Weighted clusters for the spin-1/2 Heisenberg model on a modulated square-octagon lattice, J = (1, 0.2, 1, 0.5)

Spins 1/2 sit on an infinite square-octagon lattice with a periodic pattern of couplings. Its 2D cell has four sites (A1, A2, B1, B2), and A2(0,−1) is A2 shifted by (0,−1) cells. Each cell's six bonds form four classes of equivalent bonds:
class 1, J₁ = 1: A1–B1, A2–B2 (making dimers)
class 2, J₂ = 0.2: A1–A2(0,−1) (making dimers)
class 3, J₃ = 1: A1–B2, A2–B1 (making dimers)
class 4, J₄ = 0.5: B1–B2(1,0) (making dimers)
At these couplings classes 1 and 3 are also equivalent to each other, but only symmetries that keep each class are used.
H = Σ J Sᵢ·Sⱼ counts each bond once, with ħ = 1. Bound the ground-state energy per site, e.

Bounds are rounded outwards (lower ones down, upper ones up). Unless stated otherwise, gaps and percentages come from the printed numbers.

Let c₁, c₂, c₃, c₄ be the means of ⟨S·S⟩ over each class. Then e = 0.5 c₁ + 0.05 c₂ + 0.5 c₃ + 0.125 c₄. Adding angular momenta shows c₁ + c₃ ≥ −1 on a two-arm star (A1, B1, B2), c₁ + c₂ + c₃ ≥ −5/4 on a three-arm star (A1, B1, B2, A2(0,−1)) and c₁ + c₃ + c₄ ≥ −5/4 on a three-arm star (B1, A1, A2, B2(1,0)). Multiplying by 0.325, 0.05 and 0.125 and summing gives e ≥ −0.5438.

Any state bounds e from above. These repeat a unit along the given cell vectors, perhaps with commuting or disjoint gates on top, so that interval arithmetic can evaluate them on the infinite lattice.
optimized unit | repeated by | e ≤
eight unentangled spins | (1,1) (1,−1) | −0.2937
eight spins with 12 commuting gates exp(−iθSᶻSᶻ), one a bond, in local axes | (1,1) (1,−1) | −0.4333
one 16-site cluster | (2,−2) (1,1) | −0.5038
one 16-site cluster joined by two 4-site gates | (2,−2) (1,1) | −0.5046

For Anderson's cluster bound, spread one cell's total couplings, 2 for c₁, 0.2 for c₂, 2 for c₃ and 0.5 for c₄, over the matching terms in a cluster, to make an operator W. Averaged over its symmetry copies, ⟨W⟩ = 4e in the ground state, so e ≥ λ/4 for its lowest eigenvalue λ. The weights can be tuned, and other terms added with weights that cancel over equivalent places, since neither changes that average. These are five of 46 clusters tried with tuned weights, each the best trade-off of bound and simplicity in its size range, except IV, picked as a weaker contrast:
I, A1 with its three neighbours and three further sites: A1, A2(0,−1), B1, B2, A2, B1(−1,0), B2(1,0)
II, A1 with its three neighbours and five further sites: A1, A2(0,−1), B1, B2, A2, B1(−1,0), B1(0,−1), B2(0,−1), B2(1,0)
III, a class-4 bond with its four neighbours and four further sites: B1, B2(1,0), A1, A2(1,0), A2, A1(1,0), B2, B1(1,0), A1(0,1), A2(1,−1)
IV, an octagon with four of its eight neighbours: A1, B1, B2(1,0), A1(1,0), A2(1,−1), B2(1,−1), B1(0,−1), A2(0,−1), A1(0,−1), A2(1,0), B1(1,0), B2(0,−1)
V, B1 with its three neighbours and nine further sites: B1, B2(1,0), A1, A2, B2, A1(0,1), A1(1,0), A2(0,−1), A2(1,0), B1(1,0), A1(1,1), A2(1,−1), B1(−1,0)

The table has certified lower bounds on e, with the number of free weights in brackets. The gap is from a row's best bound to the best trial state's energy, relative to that energy's magnitude, 0.5046.
cluster | sites | bonds by class | equal weights | tuned weights | added pair terms | added four-site terms | gap | seconds
I | 7 | 2+1+2+2 | −0.5132 | −0.5127 (3) | −0.5126 (6) | −0.5126 (24) | 1.6% | 0.1
II | 9 | 3+1+3+2 | −0.5126 | −0.5096 (5) | −0.5092 (12) | −0.5091 (48) | 0.89% | 0.5
III | 10 | 4+2+4+1 | −0.5136 | −0.5099 (2) | none free | none free | 1.1% | 0.1
IV | 12 | 6+2+4+2 | −0.5628 | −0.5150 (3) | −0.5124 (5) | not run | 1.5% | 0.3
V | 13 | 4+4+4+2 | −0.5123 | −0.5085 (10) | −0.5067 (43) | not run | 0.42% | 7
On V, tuned weights close 49% of the gap from −0.5123 and added pair terms 23%. The 9 sites of II beat the 12 of IV by 0.0033.

Number the sites of II from 1 to 9. Each row's terms share its weight evenly.
for | terms | equal weight | mean in a ground state of that W | tuned weight
c₁ | 1–3 | 2/3 | −0.478 | 1.1
c₁ | 2–8 | 2/3 | −0.498 | 0.1
c₁ | 4–5 | 2/3 | −0.482 | 0.8
c₂ | 1–2 | 0.2 | −0.077 | 0.2
c₃ | 1–4 | 2/3 | −0.478 | 1.1
c₃ | 2–7 | 2/3 | −0.498 | 0.1
c₃ | 3–5 | 2/3 | −0.482 | 0.8
c₄ | 3–9 | 0.25 | −0.180 | 0.3
c₄ | 4–6 | 0.25 | −0.180 | 0.2
Equal weights let c₃ be −0.498 on 2–7 but −0.478 on the equivalent 1–4. Tuning gives these two terms the weights 0.10 and 1.1, and both means become −0.489 in a mixture of the tuned W's lowest states. For total Sᶻ = 1/2, 3/2, 5/2, 7/2, 9/2, W's lowest levels are −2.0391, −2.0391, −1.8755, −0.8782, 1.1750. With these rounded weights, interval Cholesky factorization proves W ≥ −2.0391, so e ≥ −0.5098. The table's −0.5096 comes from a separate certificate, with the weights tuned to seven decimals.

That optimum still tells apart operators that the lattice makes equivalent. Added terms equalize the sets (a) and (b) in turn, each the best of up to four tried, using two of the seven further free weights.
set | added terms | mean just before its turn | weight
(a) | S·S on 1–9 | 0.097 | −0.17
(a) | S·S on 5–6 | 0.103 | 0.17
(b) | S·S on 1–6 | 0.096 | −0.17
(b) | S·S on 5–9 | 0.102 | 0.17
The nine earlier weights are now 1.45, 0.1, 0.45, 0.2, 1.45, 0.1, 0.45, 0.25, 0.25. With this rounding, W ≥ −2.0370, so e ≥ −0.5093, a gain of 0.0005. With unrounded weights, the two steps bring 44% and 56% of the gain. The table's −0.5092 comes from a separate certificate, with all twelve free weights tuned to seven decimals.

The best lower bound is the table's entry for V with added pair terms, whose certificate isn't printed. So −0.5067 ≤ e ≤ −0.5046. Quantum Monte Carlo on 1024 sites at temperature 1/40 gives an uncertified −0.5059 ± 0.0001.

Retuning cluster V, without added terms, at other values of J₂ gives these bounds, beside its uncertified means:
J₂ | e ≥ | c₁ | c₂ | c₃ | c₄
−0.4 | −0.5115 | −0.49 | 0.09 | −0.49 | −0.12
−0.2 | −0.5077 | −0.49 | 0.06 | −0.49 | −0.10
0 | −0.5055 | −0.49 | −0.004 | −0.49 | −0.09
0.4 | −0.5137 | −0.48 | −0.13 | −0.48 | −0.14
0.6 | −0.5216 | −0.47 | −0.19 | −0.47 | −0.16
1 | −0.5461 | −0.44 | −0.30 | −0.44 | −0.22
Used as a trial state at another J₂, the original ground state has energy e + (0.25 c₂)(J₂ − 0.2), which can't be below that row's bound. Since e ≤ −0.5046, J₂ = 0.6 gives c₂ ≥ (−0.5216 + 0.5046)/0.1 ≥ −0.170 and J₂ = 0 gives c₂ ≤ (−0.5055 + 0.5046)/(−0.05) ≤ 0.018.